Free energy of the hard-core lattice gas on the dual bow-tie lattice with two types of bond

The infinite dual bow-tie lattice has sites A, B and C in each cell (x,y). With a bare letter meaning cell 0, the bonds of type 1 are the translates of A–B, A–C(0,−1) and B–C; those of type 2 are the translates of A–B(1,0) and B–C(−1,0). Each site holds n = 0 or 1 particles. The Boltzmann weight has a factor (1 − nᵢnⱼ) for each bond of type 1, (4/3)^(nᵢnⱼ) for each bond of type 2 and 5^nᵢ for each site. Z sums these weights on a box of N sites with free boundaries. Bound p = lim (ln Z)/N, which is −βf per site.

Bounds are rounded outwards (lower ones down, upper ones up). Gaps and percentages come from the printed numbers.

Label sublattices by x + y mod 2, and give the states 0, 1 independent probabilities (1/7, 6/7) on A₀ and C₀; (1, 0) on A₁, B₀ and C₁; (1/9, 8/9) on B₁, which breaks no exclusion. By Gibbs–Bogoliubov, p is at least any state's entropy plus its mean log weight, here 0.1948 + (16/63) ln(4/3) + (82/189) ln 5, so p ≥ 0.9661.

Order the sites by y, then x, then letter, and write the weight as a product of one factor W per site, which depends on that site and on a few earlier ones, its shield. Summing over the last site turns its W into a number R(shield), and so on backwards, so each site multiplies Z by between min R and max R. Moving a positive factor from some sites in one W to their translates in another leaves p unchanged, and can make R more even. Each site is numbered 0, and its shield 1, 2, … is the first k of its list, but always includes those before the semicolon, with which it interacts.
A: C(0,−1); C(−1,0), A(−1,0), C(1,−1), C(2,−1), C(3,−1), C(−2,0), C(4,−1), C(−3,0), C(5,−1)
B: A, C(−1,0), A(−1,0); C(1,−1), C(2,−1), C(−2,0), C(3,−1), C(−3,0), C(4,−1), C(−4,0)
C: B; A, C(1,−1), C(−1,0), C(2,−1), C(−2,0), C(3,−1), C(−3,0), C(4,−1), C(−4,0)
States that break an exclusion within the shield cannot occur, and are left out.

With nothing moved, only the sites that interact with site 0 matter.
A: W = (1 − n₀n₁) · 5^n₀, so R(0) = 1 + 5 = 6, R(1) = 1.
B: W = (1 − n₀n₁) · (4/3)^(n₀n₂ + n₀n₃) · 5^n₀, so R(000) = 1 + 5 = 6, R(001) = R(010) = 1 + 20/3 = 23/3, R(011) = 1 + 80/9 = 89/9, and otherwise R = 1.
C: W = (1 − n₀n₁) · 5^n₀, so R(0) = 1 + 5 = 6, R(1) = 1.
Hence 1 × 1 × 1 ≤ e^(3p) ≤ 6 × 89/9 × 6, and 0.000 ≤ p ≤ 1.959.

At k = 1, move factors from 1 of A to 0 of C; 1 of B to 0 of A; 2 of B to 0 of C and 1 of C to 0 of B.
A: W = (1 − n₀n₁) · 5^n₀ · (8/3)^n₁ · (1/3)^n₀, and R = 1 + 5/3 = 8/3 always.
B: W = (1 − n₀n₁) · (4/3)^(n₀n₂ + n₀n₃) · 5^n₀ · 3^n₁ · (9/11)^n₂ · (3/10)^n₀, so R(000) = 1 + 3/2 = 5/2, R(010) = R(110) = R(111) = 9/11 + 18/11 = 27/11, and otherwise R = 3.
C: W = (1 − n₀n₁) · 5^n₀ · (3/8)^n₀ · (11/9)^n₀ · (10/3)^n₁, so R(0) = 1 + 55/24 = 79/24, R(1) = 10/3.
Hence 8/3 × 27/11 × 79/24 ≤ e^(3p) ≤ 8/3 × 3 × 10/3, and 1.023 ≤ p ≤ 1.095.

At k = 2, move factors from 1 of A to 0 of C; 2 of A to 0 of C; 1 of B to 0 of A; 3 of B to 0 of A; 2 of B to 0 of C; 1 of C to 0 of B and 1,2 of B to 0,2 of A.
A: W = (1 − n₀n₁) · 5^n₀ · (41/15)^n₁ · (52/49)^n₂ · (11/32)^n₀ · (41/37)^n₀ · (29/35)^(n₀n₂), so R(00) = 1 + 1.905 = 2.905, R(01) = 1.061 + 1.675 = 2.736, R(10) = 2.733, R(11) = 2.901.
B: W = (1 − n₀n₁) · (4/3)^(n₀n₂ + n₀n₃) · 5^n₀ · (32/11)^n₁ · (37/41)^n₃ · (29/35)^(−n₁n₂ + n₂) · (13/40)^n₀, so R(000) = 1 + 13/8 = 21/8, R(001) = 37/41 + 481/246 = 703/246, R(010) = 29/35 + 377/210 = 551/210, R(011) = 1073/1435 + 27898/12915 = 1073/369, R(100) = R(110) = 32/11, R(101) = R(111) = 1184/451.
C: With the exclusion already obeyed on 1–2, W = (1 − n₀n₁) · 5^n₀ · (15/41)^n₀ · (49/52)^n₀ · (35/29)^n₀ · (40/13)^n₁, so R(00) = R(01) = 1 + 2.080 = 3.080, R(10) = 3.077.
Hence, rounding outwards, 2.733 × 551/210 × 3.076 ≤ e^(3p) ≤ 2.905 × 32/11 × 3.081, and 1.031 ≤ p ≤ 1.087.

Next, arbitrary moved factors are optimized for each side separately, the lower one by a local search. The upper bound is then the Markov entropy decomposition, which replaces the entropy per site by that of a site given its shield. Gaps are relative to Δ ≈ 1.06, the midpoint of the best bounds.
k | shield states | p ≥ | p ≤ | gap/Δ | time
1 | 12 | 1.028 | 1.080 | 4.9% | 0.1 s
2 | 15 | 1.037 | 1.080 | 4.1% | 0.07 s
3 | 22 | 1.046 | 1.074 | 2.6% | 0.06 s
4 | 44 | 1.0580 | 1.0610 | 0.28% | 0.07 s
6 | 176 | 1.05929 | 1.06007 | 0.074% | 0.1 s
8 | 704 | 1.059611 | 1.059703 | 0.0087% | 0.9 s
10 | 2,816 | 1.059651 | 1.059665 | 0.0013% | 20 s

Adding C(1,−1) for A, C(1,−1) for B and C(−1,0) for C at k = 4 divides the gap by 9.3, while adding C(−1,0) for A and A for C at k = 2 removes 17% of it. The Bethe approximation, 1.0582, lies 0.14% of Δ below the best lower bound. At k = 6, the upper bound is 1.959 with nothing moved, 1.0799 with one-site factors, 1.06171 with pairs, 1.06008 with triples and 1.06007 with four-site factors, as with all factors.

The local distribution that attains the k = 10 upper bound has, uncertified, ⟨nᵢnⱼ⟩ = 0.194 on type 2 and ⟨nᵢ⟩ = 0.400, against 0.381 and 0.434 in the product state. With the weight 5^(nᵢ) changed to w^(nᵢ), w = 500/101 gives p ≤ 1.055688 and w = 101/20 gives p ≤ 1.063647. As p is convex in ln w, with slope ⟨nᵢ⟩, chords to p ≥ 1.059651 prove 0.3982 ≤ ⟨nᵢ⟩ ≤ 0.4016, averaged over sites.